Band minimum with anisotropic spin–orbit coupling, in a rectangular lattice with plane group p2mg

A spin-½ particle in the infinite plane has H = p² + 0.5 p₁σy − 0.25 p₂σx + V, where p₁ and p₂ are the components of −i∇ along ∇x and across it (on the side of ∇y), and

V = 0.8 C₁ − 0.6 C₂ + 0.3 C₃
C₁ = cos y
C₂ = sin x sin y
C₃ = cos 2y

The coordinates are the phases bᵢ·r of the cell's reciprocal basis, so ∇² = ∂x² + 1.5∂y², with energies in units of ħ²b₁²/2m. Reciprocal vectors G = (h, j) have integer entries, and |G|² = h² + 1.5j². Bound its least energy E₁ over all Bloch vectors.

Bounds are rounded outwards (lower ones down, upper ones up), and squared distances are rounded up. Percentages come from the printed numbers.

Term by term V ≥ −(0.8×1 + 0.6×1 + 0.3×1) = −1.7, and subdividing the cell proves V ≥ v = −1.08. First bound E₀, the least energy of p² + V, whose eigenfunction is positive and so fully symmetric.

function | t = p² | mean square
f₁ = 1 | 0 | 1
f₂ = cos y | 1.5 | 1/2
f₃ = sin x sin y | 2.5 | 1/4
f₄ = cos 2y | 6 | 1/2
f₅ = sin x sin 2y | 7 | 1/4
f₆ = cos 3y | 13.5 | 1/2

C₁f₁ = f₂
C₂f₁ = f₃
C₃f₁ = f₄
Vf₁ = 0.8 f₂ − 0.6 f₃ + 0.3 f₄
C₁f₂ = (1/2) f₁ + (1/2) f₄
C₂f₂ = (1/2) f₅
C₃f₂ = (1/2) f₂ + (1/2) f₆
Vf₂ = 0.4 f₁ + 0.15 f₂ + 0.4 f₄ − 0.3 f₅ + 0.15 f₆

Orthogonal to f₁ and f₂, p² + V ≥ t + v ≥ 2.5 − 1.08 = 1.42. So E = −0.228 is a lower bound if the Schur complement of p² + V − E on f₁ and f₂ is nonnegative. Each other function lowers that by at most the product of its couplings over t + v − E, which leaves [[a, b], [b, c]], with
a = 0.228 − 0.09/1.648 − 0.045/5.148 ≥ 0.1646
c = 0.939 − 0.08/5.148 − 0.0225/6.148 − 0.01125/12.648 ≥ 0.9189
|b| = |0.4 − 0.06/5.148| ≤ 0.3884
As a > 0 and ac ≥ b², E₀ ≥ −0.228. From above, f₁ + u f₂ has energy (0.8 u + 0.825 u²)/(1 + 0.5 u²), and u = −0.44 gives E₀ ≤ −0.175. More functions give −0.21142 ≤ E₀ ≤ −0.21141.

Without V the least energy is min [p² − 0.5 |p|] = −0.0625, so E₁ ≥ −1.1425. Multiplying the minimizing spinor plane wave by that eigenfunction gives E₁ ≤ E₀ − 0.0625 ≤ −0.2739. Completing squares, H = (p₁ + 0.25σy)² + (p₂ − 0.125σx)² − 0.078125 + V. A gauge field, even a matrix one, can't bring the kinetic energy below that of the spinor's modulus, so this diamagnetic inequality gives E₁ ≥ E₀ − 0.078125 ≥ −0.2896. Or give a share s of p² to the spin terms and the rest to V, and add the two parts' least energies. These rows include the best of s = 0.1, 0.2, …, 0.9:

s | spin part ≥ | lattice part ≥ | E₁ ≥
0.2 | −0.3125 | −0.2490 | −0.5615
0.4 | −0.1563 | −0.3009 | −0.4572
0.6 | −0.1042 | −0.3771 | −0.4813

V's symmetries, with the spin turned to match, and time reversal leave 1/4 of the zone, a quadrilateral with corners Γ = (0, 0), X = (1/2, 0), Y = (0, 1/2) and S = (1/2, 1/2). Keep 82 spinor waves, and use H ≥ p² − 0.5 |p| − 1.08 on the rest, with |p| ≥ |G| − max |k|, in a Schur complement at energy 0.7, to get a lower matrix. Cut the domain into cells, and let μ be the lower matrix's least eigenvalue at k, which is at most the lowest band there. For any point c, μ − |k − c|² is concave in k, so its least value at the corners bounds the whole cell. With rounded entries, eight triangles give E₁ ≥ −0.2864:

corners | μ there | c | squared distance to c | least difference
Γ, Y, (1/4, 1/4) | −0.2187, −0.1191, −0.2352 | (0.07, 0.18) | 0.0535, 0.1585, 0.0398 | −0.2776
Γ, (1/4, 0), (1/8, 1/8) | −0.2187, −0.2790, −0.2547 | (0.23, 0.02) | 0.0535, 0.0010, 0.0276 | −0.2823
(1/8, 1/8), (1/4, 0), (1/4, 1/8) | −0.2547, −0.2790, −0.2674 | (0.24, 0.03) | 0.0268, 0.0015, 0.0137 | −0.2815
(1/8, 1/8), (1/4, 1/8), (1/4, 1/4) | −0.2547, −0.2674, −0.2352 | (0.24, 0.12) | 0.0133, 0.0002, 0.0255 | −0.2680
(1/4, 0), (3/8, 1/8), (1/4, 1/4) | −0.2790, −0.2511, −0.2352 | (0.25, 0.07) | 0.0074, 0.0202, 0.0486 | −0.2864
(1/4, 0), X, (3/8, 1/8) | −0.2790, −0.2175, −0.2511 | (0.27, 0.02) | 0.0010, 0.0535, 0.0276 | −0.2800
(1/4, 1/4), Y, S | −0.2352, −0.1191, −0.1059 | (0.24, 0.29) | 0.0025, 0.1238, 0.1338 | −0.2429
(1/4, 1/4), X, S | −0.2352, −0.2175, −0.1059 | (0.42, 0.18) | 0.0363, 0.0550, 0.1600 | −0.2725

Ritz's value at about (0.248, 0), found by the bisection below, gives E₁ ≤ −0.278917. The slack is the distance to the best upper bound, as a share of E₀ − E₁ ≈ 0.0675. Now bisect the worst cell repeatedly, each half keeping its parent's bound if that is better. Here the corner values and distances aren't rounded.

method | E₁ ≥ | slack | time
diamagnetic | −0.2896 | 16% | –
sharing, s = 0.4 | −0.4572 | 264% | –
two triangles | −0.3269 | 71% | 8 ms
eight triangles | −0.2856 | 9.9% | 45 ms
30 triangles | −0.278995 | 0.12% | 0.2 s
120 triangles | −0.278921 | 0.0059% | 0.8 s

So −0.278921 ≤ E₁ ≤ −0.278917. At Γ the band is at least −0.2187, so the minimum isn't there. The spin terms gain between 1.07 and 1.09 times what they do without V. At other couplings:

spin–orbit terms times | E₀ − E₁ | without V | a near-best k
0.5 | [0.0169, 0.0170] | 0.0156 | (0.13, 0)
1 | [0.0674, 0.0676] | 0.0625 | (0.25, 0)
1.5 | [0.1505, 0.1506] | 0.1406 | (0.37, 0)